Young-diagram inequalities for the SU(3) double comb

For each n ∈ ℤ, the sites aₙ, bₙ and cₙ have three states (colours), P swaps two sites, and

H = Σₙ [P(bₙ, bₙ₊₁) − P(aₙ, bₙ) − P(bₙ, cₙ)].

Bound the ground-state energy per cell, e, in exact rationals.

Bounds and percentage ranges are rounded outwards (lower ends down, upper ends up). The gap and percentages come from the printed bounds.

Averaged over n, let x = ⟨P(bₙ, bₙ₊₁)⟩ and y = ⟨P(aₙ, bₙ) + P(bₙ, cₙ)⟩/2, so that e = x − 2y. A block here is two groups of sites, with one coupling inside each and one between them. The sum P(A) of all swaps in a group equals Σ(column − row) over the boxes of its Young diagram, which has at most three rows and is written by row lengths. The swaps across are P(A; B) = P(A ∪ B) − P(A) − P(B), and α⊗β → γ gives the diagrams of A, B and A ∪ B. A block's lowest level, averaged over its images under the lattice's symmetries, is a linear inequality on the means, and a linear program combines these.

Single bonds give x ≥ −1 and y ≤ 1, so e ≥ −1 − 2 = −3. Such blocks of three, four, five or six gain nothing in x and y alone.

All two-group blocks of up to six among seven consecutive sites (ordered a₁, b₁, c₁, a₂, …), with 10 unknowns, stay at −3.

From above, take products of antisymmetrized blocks. A swap is −1 inside one, and between blocks its mean is the chance of equal colours. Periods of 1, 2, 3 and 4 cells were searched.
- Single sites, repeated every two cells: give colour 1 to a₁, b₁, c₁ and colour 2 to a₂, b₂, c₂. Then x = 0 and y = 1, so e ≤ −2.
- Pairs: nothing lower was found.
- Up to three sites: nothing lower was found.

Numerically, weighted clusters of 9 sites certify e ≥ −2.478 (0.6 s for the best cluster tried), and a matrix-product state of bond dimension 32 certifies e ≤ −2.353 (4 s). The gap between the rational bounds −3 and −2 is 1.00, about 50% of the best upper bound's depth below the infinite-temperature energy of −1/3. By the numerical bounds, the rational lower bound's own error is 52 to 65% of that gap.

The matrix-product state has x = −0.447 and y = 0.953 (uncertified). Its excess over −3 is the sum of each inequality's slack times its multiplier:

inequality | slack | multiplier | product
x ≥ −1 | 0.553 | 1 | 0.553
y ≤ 1 | 0.047 | 2 | 0.094

These products, from the rounded means, add up to 0.647.